Exactly solvable pieces for the spin-1/2 Heisenberg model on the frustrated bilayer dice lattice, J = (2/3, 1, 1/2, 1)

Spins 1/2 sit on the infinite frustrated bilayer dice lattice. Its 2D cell has six sites (A1, A2, B1 to B4), and B1(−1,0) is B1 shifted by (−1,0) cells. Each cell's 27 bonds form four symmetry classes:
class 1, J₁ = 2/3: A1–B1, A1–B1(−1,0), A1–B1(−1,1), A1–B2, A1–B2(−1,0), A1–B2(0,−1), A2–B3, A2–B3(−1,0), A2–B3(0,−1), A2–B4, A2–B4(−1,0), A2–B4(−1,1) (in a layer, making separate nets)
class 2, J₂ = 1: B1–B4, B2–B3 (rungs, making dimers)
class 3, J₃ = 1/2: A1–A2 (rungs, making dimers)
class 4, J₄ = 1: A1–B3, A1–B3(−1,0), A1–B3(0,−1), A1–B4, A1–B4(−1,0), A1–B4(−1,1), A2–B1, A2–B1(−1,0), A2–B1(−1,1), A2–B2, A2–B2(−1,0), A2–B2(0,−1) (diagonals between the layers, making separate nets)
H = Σ J Sᵢ·Sⱼ counts each bond once, with ħ = 1. Bound the ground-state energy per site, e.

Decimal bounds are rounded outwards (lower ones down, upper ones up). Gaps and percentages come from the printed numbers.

Let cₖ be the mean of ⟨S·S⟩ over class k. The classes have 2, 1/3, 1/6 and 2 bonds per site, so e = (4/3)c₁ + (1/3)c₂ + (1/12)c₃ + 2c₄. An operator inequality on a small piece, averaged over its symmetry copies, constrains c₁, c₂, c₃ and c₄ in any state. Minimizing e under such constraints gives a lower bound. A piece's sites are numbered as listed, and a sum of spins shares its letter with its quantum number.

Single bonds allow −3/4 ≤ c₁, c₂, c₃, c₄ ≤ 1/4, so e ≥ −45/16, with the optimum c = (−3/4, −3/4, −3/4, −3/4).

Stars.
(a) On the six-arm star {A1, B3, B4, B3(−1,0), B3(0,−1), B4(−1,0), B4(−1,1)}, K = S₂+…+S₇ and T = S₁+K give S₁·K = (1/2)T(T+1) − (1/2)K(K+1) − 3/8, with minimum −2 at (K, T) = (3, 5/2) (next −3/2 at (2, 3/2), then −1 at (1, 1/2)). Its six bonds of class 4 give 6c₄ ≥ −2, which the last optimum's −9/2 violates.
(b) On the seven-arm star {A1, A2, B3, B4, B3(−1,0), B3(0,−1), B4(−1,0), B4(−1,1)}, K = S₂+…+S₈ and T = S₁+K give S₁·K = (1/2)T(T+1) − (1/2)K(K+1) − 3/8, with minimum −9/4 at (K, T) = (7/2, 3) (next −7/4 at (5/2, 2), then −5/4 at (3/2, 1)). Its bonds 1–2 (class 3) and 1–3, 1–4, 1–5, 1–6, 1–7, 1–8 (class 4) give c₃ + 6c₄ ≥ −9/4, which the last optimum's −21/4 violates.
(c) The seven-arm star {B1, A1, A2, B4, A1(1,0), A2(1,0), A1(1,−1), A2(1,−1)} has the levels of (b). Its bonds 1–2, 1–5, 1–7 (class 1), 1–4 (class 2) and 1–3, 1–6, 1–8 (class 4) give 3c₁ + c₂ + 3c₄ ≥ −9/4, which the last optimum's −21/4 violates.
(d) On the twelve-arm star {A1, B1, B2, B3, B4, B1(−1,0), B2(−1,0), B2(0,−1), B3(−1,0), B3(0,−1), B4(−1,0), B1(−1,1), B4(−1,1)}, K = S₂+…+S₁₃ and T = S₁+K give S₁·K = (1/2)T(T+1) − (1/2)K(K+1) − 3/8, with minimum −7/2 at (K, T) = (6, 11/2) (next −3 at (5, 9/2), then −5/2 at (4, 7/2)). Its six class-1 and six class-4 bonds give 6c₁ + 6c₄ ≥ −7/2, which the last optimum's −9 violates.
By (a), (b), (c) and (d), e = (1/36)(6c₄) + (1/12)(c₃ + 6c₄) + (1/3)(3c₁ + c₂ + 3c₄) + (1/18)(6c₁ + 6c₄) ≥ −1/18 − 3/16 − 3/4 − 7/36 = −19/16, now at c = (−1/4, −1/2, −1/4, −1/3).

Simplices.
(e) On the triangle {A1, B2, B3}, T = S₁+S₂+S₃ gives S₁·S₂ + S₁·S₃ + S₂·S₃ = (1/2)T(T+1) − 9/8, with minimum −3/4 at T = 1/2 (next 3/4 at 3/2). Its bonds 1–2 (class 1), 2–3 (class 2) and 1–3 (class 4) give c₁ + c₂ + c₄ ≥ −3/4, which the last optimum's −13/12 violates.
(f) The triangle {A1, A2, B3} has the levels of (e). Its bonds 2–3 (class 1), 1–2 (class 3) and 1–3 (class 4) give c₁ + c₃ + c₄ ≥ −3/4, which the last optimum's −5/6 violates.
By (a), (d), (e) and (f), e = (1/9)(6c₄) + (11/72)(6c₁ + 6c₄) + (1/3)(c₁ + c₂ + c₄) + (1/12)(c₁ + c₃ + c₄) ≥ −2/9 − 77/144 − 1/4 − 1/16 = −77/72, now at c = (−1/4, −1/6, −1/6, −1/3).

Complete multipartite pieces gain nothing, as c = (−1/4, −1/6, −1/6, −1/3) still satisfies all 9 inequalities kept for these pieces, which aren't listed here.

Pieces with weighted inner bonds.
(g) On the 8-site piece {B1, B4, A1, A2, A1(1,0), A2(1,0), A1(1,−1), A2(1,−1)}, K = S₁+S₂, L = S₃+…+S₈ and T = K+L give K·L + 4S₁·S₂ = (1/2)T(T+1) − (1/2)L(L+1) + (3/2)K(K+1) − 3, with minimum −3 at (K, L, T) = (0, 0, 0), (0, 1, 1), (0, 2, 2), (0, 3, 3) and (1, 3, 2) (next −2 at (1, 2, 1)). Its six class-1, one class-2 and six class-4 bonds, counted with their weights, give 6c₁ + 4c₂ + 6c₄ ≥ −3, which the last optimum's −25/6 violates.
(h) On the 8-site piece {A1, A2, B3, B4, B3(−1,0), B3(0,−1), B4(−1,0), B4(−1,1)}, K = S₃+…+S₈, L = S₂+K and T = S₁+L give 7S₁·L + S₂·K = (7/2)T(T+1) − 3L(L+1) − (1/2)K(K+1) − 3, with minimum −57/4 at (K, L, T) = (3, 5/2, 2) and (3, 7/2, 3) (next −45/4 at (2, 5/2, 2)). Its six class-1, one class-3 and six class-4 bonds, counted with their weights, give 6c₁ + 7c₃ + 42c₄ ≥ −57/4, which the last optimum's −50/3 violates.
By (a), (d), (g) and (h), e = (5/126)(6c₄) + (8/63)(6c₁ + 6c₄) + (1/12)(6c₁ + 4c₂ + 6c₄) + (1/84)(6c₁ + 7c₃ + 42c₄) ≥ −5/63 − 4/9 − 1/4 − 19/112 = −317/336, now at c = (−1/4, 1/8, 5/28, −1/3).

Trial states give upper bounds.
Put B1, B2, B3 and B4 down and A1 and A2 up in every cell. Then 12 of 12, 0 of 2, 0 of 1 and 12 of 12 bonds are antiparallel, so c = (−1/4, 1/4, 1/4, −1/4) and e ≤ −35/48 < −0.7291.
On each antiparallel bond, with i up and j down, now apply exp(−2iθ SˣᵢSʸⱼ), and write s = sin θ, u = cos θ. These gates commute, and a partner of spin S shortens a site's mean spin by u^(2S). Summing 2S over a site's partners gives m = 12 (A1, A2) and 6 (B1, B2, B3, B4). With g = uᵐ⁻¹, a gated bond's ⟨S·S⟩ is multiplied by gᵢgⱼ + s(gᵢ + gⱼ), and any other's by u^(2S) for each partner that its ends don't share:
  c₁ = −(1/4)u¹⁶ − (1/4)su⁵ − (1/4)su¹¹
  c₂ = 1/4
  c₃ = 1/4
  c₄ = −(1/4)u¹⁶ − (1/4)su⁵ − (1/4)su¹¹
At s = 0.12, c ≈ (−0.27924, 0.25, 0.25, −0.27924) and e ≤ −0.8266.

Each row keeps the pieces above it, except in the last column. Gaps run from the exact fractions above to the −0.8266 of the gated state, relative to its magnitude.
pieces added | inequalities kept for these pieces (the strongest for each left side) | e ≥ | gap | e ≥ from these and single bonds
single bonds | 8 | −2.8125 | 240% | −2.8125
stars | 25 | −1.1875 | 44% | −1.1875
simplices | 3 | −1.0695 | 29% | −1.7292
complete multipartite pieces | 9 | −1.0695 | 29% | −1.3820
pieces with weighted inner bonds | 166 | −0.9435 | 14% | −1.0070
The last column also rests on:
  c₂ + c₃ + 2c₄ ≥ −2, from equal weights on the square {A1, B1, A2, B4} (opposite corners first)
  4c₄ ≥ −2, from equal weights on the square {A1, A1(1,0), B3, B4} (opposite corners first)
  12c₁ + 12c₄ ≥ −7, from equal weights on the complete bipartite graph of 2 + 12 sites {A1, A2, B1, B2, B3, B4, B1(−1,0), B2(−1,0), B2(0,−1), B3(−1,0), B3(0,−1), B4(−1,0), B1(−1,1), B4(−1,1)}
  for simplices, e = (11/12)(−c₂) + (2/3)c₄ + (5/4)(c₁ + c₂ + c₄) + (1/12)(c₁ + c₃ + c₄) ≥ −11/48 − 1/2 − 15/16 − 1/16 = −83/48
  for complete multipartite pieces, e = (1/4)c₂ + (1/12)(c₂ + c₃ + 2c₄) + (1/8)(4c₄) + (1/9)(12c₁ + 12c₄) ≥ −3/16 − 1/6 − 1/4 − 7/9 = −199/144
  for pieces with weighted inner bonds, e = (13/27)(−c₂) + (5/108)(−c₃) + (11/54)(6c₁ + 4c₂ + 6c₄) + (1/54)(6c₁ + 7c₃ + 42c₄) ≥ −13/108 − 5/432 − 11/18 − 19/72 = −145/144
Of the inequalities kept in all rows together, 192 aren't printed above, as no bound in the table needs them.

So −0.9435 ≤ e ≤ −0.8266. The gated state leaves slack 0.3246 in (a), 0.1491 in (d), 0.6491 in (g) and 2.5965 in (h). Multiplied by 5/126, 8/63, 1/12 and 1/84, that is 11%, 16%, 46% and 26% of the gap of 0.1169 (99% in all, owing to rounding). With e ≤ −0.8266, single bonds and the lettered inequalities force −0.469 ≤ c₁ ≤ −0.096; c₂ ≥ −0.106; c₃ ≥ −0.298; −0.334 ≤ c₄ ≤ −0.114.

Varying J₄ alone also uses:
  6c₁ ≥ −2, from equal weights on the six-arm star {A1, B1, B2, B1(−1,0), B2(−1,0), B2(0,−1), B1(−1,1)}
  12c₁ + 4c₂ + 3c₄ ≥ −21/4, from weights 4 (1–2, 1–3, 1–4, 1–5) and 1 (2–3, 2–4, 2–5) on the 5-site piece {B1, B4, A1, A1(1,0), A1(1,−1)}
  6c₁ + c₂ + 3c₃ + 6c₄ ≥ −3, from weights 1 (1–2, 1–3, 1–4, 1–5, 1–6, 1–7, 1–8, 2–3, 2–4, 2–5, 2–6, 2–7, 2–8, 3–4, 5–6, 7–8) on the 8-site piece {B1, B4, A1, A2, A1(1,0), A2(1,0), A1(1,−1), A2(1,−1)}
  42c₁ + 7c₃ + 6c₄ ≥ −57/4, from weights 7 (1–2, 1–3, 1–4, 1–5, 1–6, 1–7, 1–8) and 1 (2–3, 2–4, 2–5, 2–6, 2–7, 2–8) on the 8-site piece {A1, A2, B1, B2, B1(−1,0), B2(−1,0), B2(0,−1), B1(−1,1)}
The bound is then a broken line:
J₄ | optimal c | e ≥
0 to 17/84 | (−1/4, −3/4, −3/4, 1/4) | −31/48 + (1/2)J₄
17/84 to 2/7 | (−1/3, −3/8, −3/28, 1/12) | −583/1008 + (1/6)J₄
2/7 to 19/42 | (−1/3, 1/8, 5/28, −1/4) | −391/1008 − (1/2)J₄
19/42 to 2/3 | (−31/96, 1/8, 1/8, −25/96) | −109/288 − (25/48)J₄
2/3 to 37/42 | (−25/96, 1/8, 1/8, −31/96) | −85/288 − (31/48)J₄
37/42 to 2 | (−1/4, 1/8, 5/28, −1/3) | −31/112 − (2/3)J₄